# A lower bound for every wave function made of electron pairs in fixed orbitals: 8 electrons in 7 orbitals of the molecule C#CN=O with its C2–N bond stretched to 2.50 Å

The molecule C₂HNO (SMILES C#CN=O, with its heavy atoms numbered from the left), with its C2–N bond stretched from 1.31 to 2.50 Å. It lies in the xy plane. Bond lengths in Å: C1–C2 1.22; N–O 1.21. We keep 8 electrons in 7 localized RHF/cc-pVDZ orbitals, and freeze the other 20. Filled in the mean field: 1 = σ(C2–N), 2 = π(N–O), 3 = πz(C1–C2), 4 = π(C1–C2). Empty: 5 = σ*(C2–N–O), 6 = πz*(C1–C2), 7 = π*(C1–C2). Only h_pp and the Coulomb and exchange integrals are kept, as no others matter below.

H = Σ h_pq E_pq + ½ Σ (pq|rs) (E_pq E_rs − δ_qr E_ps), where E_pq = a†_p↑ a_q↑ + a†_p↓ a_q↓. It is defined by these rounded integrals, in millihartree, with h_pq = h_qp and (pq|rs) = (qp|rs) = (rs|pq). Any others are zero.
h11 = −2726, h22 = −2500, h33 = −2594, h44 = −2593, h55 = −2394, h66 = −2335, h77 = −2337
(11|11) = 488, (11|22) = 268, (11|33) = 324, (11|44) = 324, (11|55) = 412, (11|66) = 361, (11|77) = 362, (22|22) = 678, (22|33) = 146, (22|44) = 147, (22|55) = 430, (22|66) = 152, (22|77) = 152, (33|33) = 471, (33|44) = 432, (33|55) = 240, (33|66) = 478, (33|77) = 444, (44|44) = 469, (44|55) = 241, (44|66) = 443, (44|77) = 477, (55|55) = 499, (55|66) = 261, (55|77) = 262, (66|66) = 515, (66|77) = 475, (77|77) = 515
(12|12) = 23, (13|13) = 20, (14|14) = 21, (15|15) = 148, (16|16) = 36, (17|17) = 36, (23|23) = 1, (24|24) = 1, (25|25) = 107, (26|26) = 1, (27|27) = 1, (34|34) = 19, (35|35) = 7, (36|36) = 133, (37|37) = 13, (45|45) = 9, (46|46) = 13, (47|47) = 133, (56|56) = 14, (57|57) = 14, (67|67) = 20

Proved bounds are rounded outwards, the gaps between them come from the printed numbers, and a number after “at most” is rounded up. Means, estimates and other approximate numbers below are rounded one at a time, so a list of them can miss its exact total in the last digit, and one that shows as zero may just be small.

Let E be the lowest energy of 8 electrons among states in which each of these orbitals is either empty or doubly occupied (seniority zero). They include perfect pairing, the antisymmetrized geminal power and pair coupled cluster in these orbitals, so a lower bound on E limits the expectation value of H in any of those wave functions.

## Pairs as hard-core bosons

Let b_p = a_p↓ a_p↑ and N_p = b_p†b_p, which is 0 or 1. The b of different orbitals commute, and b_p b_p† = 1 − N_p. On these states
H = Σ_p (2 h_pp + (pp|pp)) N_p + Σ_{p<q} (4 (pp|qq) − 2 K_pq) N_p N_q + Σ_{p<q} K_pq (b_p†b_q + b_q†b_p),
with K_pq = (pq|pq). Count departures from the mean-field state Φ by x_i = 1 − N_i for its filled orbitals and x_a = N_a for its empty ones. Then the first two sums are
D = −12326 + 1428 x1 + 2128 x2 + 1189 x3 + 1187 x4 + 461 x5 + 1215 x6 + 1215 x7 + 1026 x1x2 + 1256 x1x3 + 1254 x1x4 − 1352 x1x5 − 1372 x1x6 − 1376 x1x7 + 582 x2x3 + 586 x2x4 − 1506 x2x5 − 606 x2x6 − 606 x2x7 + 1690 x3x4 − 946 x3x5 − 1646 x3x6 − 1750 x3x7 − 946 x4x5 − 1746 x4x6 − 1642 x4x7 + 1016 x5x6 + 1020 x5x7 + 1860 x6x7

## A trial state

Moving a pair from i to a raises D by some Δ. If that were the only excitation, it would have the amplitude −t, with t = K/(Δ/2 + √(Δ²/4 + K²)), and would lower the energy by K t. These are the main ones. Of the twelve excitations with a nonzero K, we keep only the ten with the largest t.

| i → a | K | Δ | t | K t |
| --- | --- | --- | --- | --- |
| 1 → 5 | 148 | 537 | 0.2574 | 38.1 |
| 1 → 6 | 36 | 1271 | 0.028 | 1.0 |
| 1 → 7 | 36 | 1267 | 0.028 | 1.0 |
| 2 → 5 | 107 | 1083 | 0.098 | 10.5 |
| 3 → 5 | 7 | 704 | 0.010 | 0.1 |
| 3 → 6 | 133 | 758 | 0.1704 | 22.7 |
| 3 → 7 | 13 | 654 | 0.020 | 0.3 |
| 4 → 5 | 9 | 702 | 0.013 | 0.1 |
| 4 → 6 | 13 | 656 | 0.020 | 0.3 |
| 4 → 7 | 133 | 760 | 0.170 | 22.6 |

Tuning the amplitudes numerically for the lowest energy gives
ψ = exp(−0.25 b5†b1 − 0.02 b6†b1 − 0.02 b7†b1 − 0.09 b5†b2 − 0.17 b6†b3 − 0.01 b7†b3 − 0.01 b6†b4 − 0.17 b7†b4) Φ.
Summing exactly over its 26 configurations gives ⟨x⟩ ≈ (0.059, 0.008, 0.028, 0.028, 0.066, 0.029, 0.029). D has the mean −12242.89 and the hops −176.34, both rounded up, so E ≤ −12419.2.

## A nearly linear bound on D

The squares will need a positive multiple of each x, so first get rid of most of D's products. They are large, but they are nearly those of the square of the total charge. With y_i = −x_i and y_a = x_a, the sum Σ y is zero, so we may subtract (Σ λ_p y_p)(Σ y). That takes λ_p + λ_q from the coefficient of each y_p y_q, and λ_p from that of x_p, as x² = x. If every y_p y_q had the same coefficient, taking each λ to be half of it would remove them all. In general we tune the λ numerically for the best final bound, together with the bounds on the products that remain. That tuning allows the square of any combination of the b, or of the b†, and not only the simpler squares in the next section. Tuning the λ, with general squares and nothing rounded, reaches a lower bound of about −12424.7 (computed, not proved). With
λ = (464, −256, 838, 838, 108, 908, 912),
D = −12326 + 964 x1 + 2384 x2 + 351 x3 + 349 x4 + 353 x5 + 307 x6 + 303 x7 + 818 x1x2 − 46 x1x3 − 48 x1x4 − 780 x1x5 + 4 x2x4 − 1654 x2x5 + 46 x2x6 + 50 x2x7 + 14 x3x4 + 100 x3x6 + 108 x4x7 + 40 x6x7
Keep each positive product k_ia x_i x_a whose filled and empty orbitals are joined by a hop, and drop the other positive products. Bound each negative one by its own x, using x_p (1 − x_q) ≥ 0:
−46 x1x3 ≥ −46 x3, −48 x1x4 ≥ −48 x4, −780 x1x5 ≥ −780 x1, −1654 x2x5 ≥ −1654 x2
That leaves
D ≥ −12326 + 184 x1 + 730 x2 + 305 x3 + 301 x4 + 353 x5 + 307 x6 + 303 x7 + 46 x2x6 + 50 x2x7 + 100 x3x6 + 108 x4x7

## Squares that vanish to first order

To first order in its amplitudes, a state like ψ is annihilated by B_i = b_i† + Σ_a t_ia b_a† and by B_a = b_a + Σ_i t_ia b_i. Subtract Σ z_p B_p†B_p from H. Subtract the square of b_i†b_a + t_ia too, with the weight k_ia, which uses up a kept product and costs k_ia t_ia². That removes the hop between i and a exactly if t_ia = K_ia/(z_i + z_a + k_ia). The squares of the B also contain z_p x_p + r_p (1 − x_p), where r_p = Σ_q z_q t_pq², which we round up, and the r are what lowers the bound. A hop c between two filled or two empty orbitals becomes a square when |c| (x_p + x_q) is added, so that is taken from the x too. The z should be as large as all this allows. Subtracting μ Σ y trades the filled orbitals' coefficients against the empty ones'. The numerically tuned value μ = 65 leaves room for
z = (229, 781, 346, 341, 297, 232, 228)
B1 = b1† + (148/526) b5† + (36/461) b6† + (36/457) b7†
B2 = b2† + (107/1078) b5† + (1/1059) b6† + (1/1059) b7†
B3 = b3† + (7/643) b5† + (133/678) b6† + (13/574) b7†
B4 = b4† + (9/638) b5† + (13/573) b6† + (133/677) b7†
B5 = b5 + (148/526) b1 + (107/1078) b2 + (7/643) b3 + (9/638) b4
B6 = b6 + (36/461) b1 + (1/1059) b2 + (133/678) b3 + (13/573) b4
B7 = b7 + (36/457) b1 + (1/1059) b2 + (13/574) b3 + (133/677) b4

The squares' cross terms also change the hops between two filled or two empty orbitals, to c = K_pq − Σ_s z_s t_ps t_qs. The table below adds up their unrounded sizes for each orbital, and rounds up. The c are about
14.7 for 1–2, 15.1 for 1–3, 15.9 for 1–4, 0.6 for 2–3, 0.5 for 2–4, 16.9 for 3–4, 8.0 for 5–6, 7.8 for 5–7, 15.5 for 6–7

| orbital | coefficient of x, with μ | z | r | sizes of its leftover hops | what is left |
| --- | --- | --- | --- | --- | --- |
| 1 | 249 | 229 | 26.35 | 45.7 | 0.65 |
| 2 | 795 | 781 | 2.93 | 15.9 | 1.03 |
| 3 | 370 | 346 | 9.08 | 32.7 | 0.38 |
| 4 | 366 | 341 | 8.98 | 33.4 | 0.58 |
| 5 | 288 | 297 | 25.94 | 15.9 | 1.04 |
| 6 | 242 | 232 | 14.89 | 23.6 | 1.29 |
| 7 | 238 | 228 | 14.76 | 23.4 | 1.36 |

No leftover is negative. The terms k t² add up to at most 8.02. Hence E ≥ −12326 − 26.35 − 2.93 − 9.08 − 8.98 − 25.94 − 14.89 − 14.76 − 8.02 = −12436.95.

The lower bound is at most 17.8 below the upper bound. Evaluating each nonnegative part in ψ shows where that slack lies.

| part | slack |
| --- | --- |
| the squares for the filled orbitals | 2.7 |
| the squares for the empty orbitals | 3.0 |
| the squares for the leftover hops | 8.2 |
| the squares of the b_i†b_a + t | 0.4 |
| the products that were dropped or bounded | 3.1 |
| the leftover terms in x, and rounding | 0.3 |
| rounding of the total and of the rows above | 0.1 |

## Putting the other hops to work

A hop K between two filled or two empty orbitals was paid for by the plain square of b_p + b_q or its adjoint, which doesn't vanish on ψ. Use the square of B_p + B_q instead. It pays for part of the main hops as well, and should win back up to about K Σ_s (t_ps + t_qs)².

| hop | K | estimated gain |
| --- | --- | --- |
| 1–2 | 23 | 3.6 |
| 1–3 | 20 | 3.4 |
| 1–4 | 21 | 3.6 |
| 2–3 | 1 | 0.1 |
| 2–4 | 1 | 0.1 |
| 3–4 | 19 | 1.8 |
| 5–6 | 14 | 2.6 |
| 5–7 | 14 | 2.6 |
| 6–7 | 20 | 2.4 |

Do this for 1–2, 1–3, 1–4, 3–4, 5–6, 5–7 and 6–7, and skip any hop whose estimate is under 5% of the largest. So subtract Σ Z_pq B_p†B_q, where the matrix Z has z on its diagonal and these K off it, and is positive definite. The amplitudes must now solve Σ_j Z_ij t_ja + Σ_b t_ib Z_ba + k_ia t_ia = K_ia, and r_p = Σ t_pq Z_qs t_sp. With μ = 240, take
z = (427, 965, 543, 539, 135, 75, 71)
B1 = b1† + 0.2568 b5† + 0.0548 b6† + 0.0549 b7†
B2 = b2† + 0.0919 b5† − 0.0014 b6† − 0.0014 b7†
B3 = b3† − 0.0012 b5† + 0.1833 b6† + 0.0078 b7†
B4 = b4† + 0.0014 b5† + 0.0076 b6† + 0.1832 b7†
B5 = b5 + 0.2568 b1 + 0.0919 b2 − 0.0012 b3 + 0.0014 b4
B6 = b6 + 0.0548 b1 − 0.0014 b2 + 0.1833 b3 + 0.0076 b4
B7 = b7 + 0.0549 b1 − 0.0014 b2 + 0.0078 b3 + 0.1832 b4

The squares' cross terms also change the hops between two filled or two empty orbitals, to c = K_pq − Z_pq − Σ t_ps Z_su t_uq. The table below adds up their unrounded sizes for each orbital, and rounds up. The c are about
−3.3 for 1–2, −1.6 for 1–3, −1.7 for 1–4, 0.8 for 2–3, 0.8 for 2–4, −0.9 for 3–4, −6.9 for 5–6, −7.2 for 5–7, −3.9 for 6–7

| orbital | coefficient of x, with μ | z | r | sizes of its leftover hops | what is left |
| --- | --- | --- | --- | --- | --- |
| 1 | 424 | 427 | 10.26 | 6.7 | 0.56 |
| 2 | 970 | 965 | 1.14 | 4.9 | 1.24 |
| 3 | 545 | 543 | 2.58 | 3.4 | 1.18 |
| 4 | 541 | 539 | 2.46 | 3.4 | 1.06 |
| 5 | 113 | 135 | 37.4 | 14.1 | 1.3 |
| 6 | 67 | 75 | 20.03 | 10.8 | 1.23 |
| 7 | 63 | 71 | 19.91 | 11.1 | 0.81 |

No leftover is negative. Rounding the amplitudes leaves hops between filled and empty orbitals whose sizes add up to at most 0.17. The terms k t² add up to at most 6.99. Hence E ≥ −12326 − 10.26 − 1.14 − 2.58 − 2.46 − 37.4 − 20.03 − 19.91 − 0.17 − 6.99 = −12426.94.

The lower bound is at most 7.8 below the upper bound. Evaluating each nonnegative part in ψ shows where that slack lies.

| part | slack |
| --- | --- |
| the squares for the filled orbitals | 1.5 |
| the squares for the empty orbitals | 0.6 |
| the squares for the leftover hops | 1.8 |
| the squares of the b_i†b_a + t | 0.3 |
| the products that were dropped or bounded | 3.1 |
| the leftover terms in x, and rounding | 0.5 |

## Testing a natural-orbital functional

Piris's functional PNOF7 prescribes the means of x_p x_q and b_p†b_q directly, without a wave function. Pair the orbitals as 1–5, 3–6 and 4–7, and let φ_p = √(⟨x_p⟩(1 − ⟨x_p⟩)). The two orbitals of a pair are excited together, with ⟨b_i†b_a⟩ = −φ_i. Orbitals of different pairs are excited independently, and yet have ⟨b_p†b_q⟩ = −φ_p φ_q. With ⟨x⟩ = 0.086, 0.043 and 0.043 for the pairs, which is near its minimum, and 0 for any other orbital, its energy is about −12428.9. That is below the bound, so no paired state has these means, and some part of the proof must be negative for them.

| part | value for PNOF7 |
| --- | --- |
| the squares for the filled orbitals | −5.5 |
| the squares for the empty orbitals | −6.6 |
| the squares for the leftover hops | 5.4 |
| the squares of the b_i†b_a + t | 0.5 |
| the products that were dropped or bounded | 3.8 |
| the leftover terms in x, and rounding | 0.6 |
| rounding of the total and of the rows above | −0.2 |

## Result

So, rounding outwards, −12427.0 ≤ E ≤ −12419.2 is proved for this Hamiltonian. The window is 7.8 millihartree wide, against the 93.2 by which the upper bound lies below the mean-field determinant. Diagonalizing in floating point gives E ≈ −12419.3, which isn't part of the proof.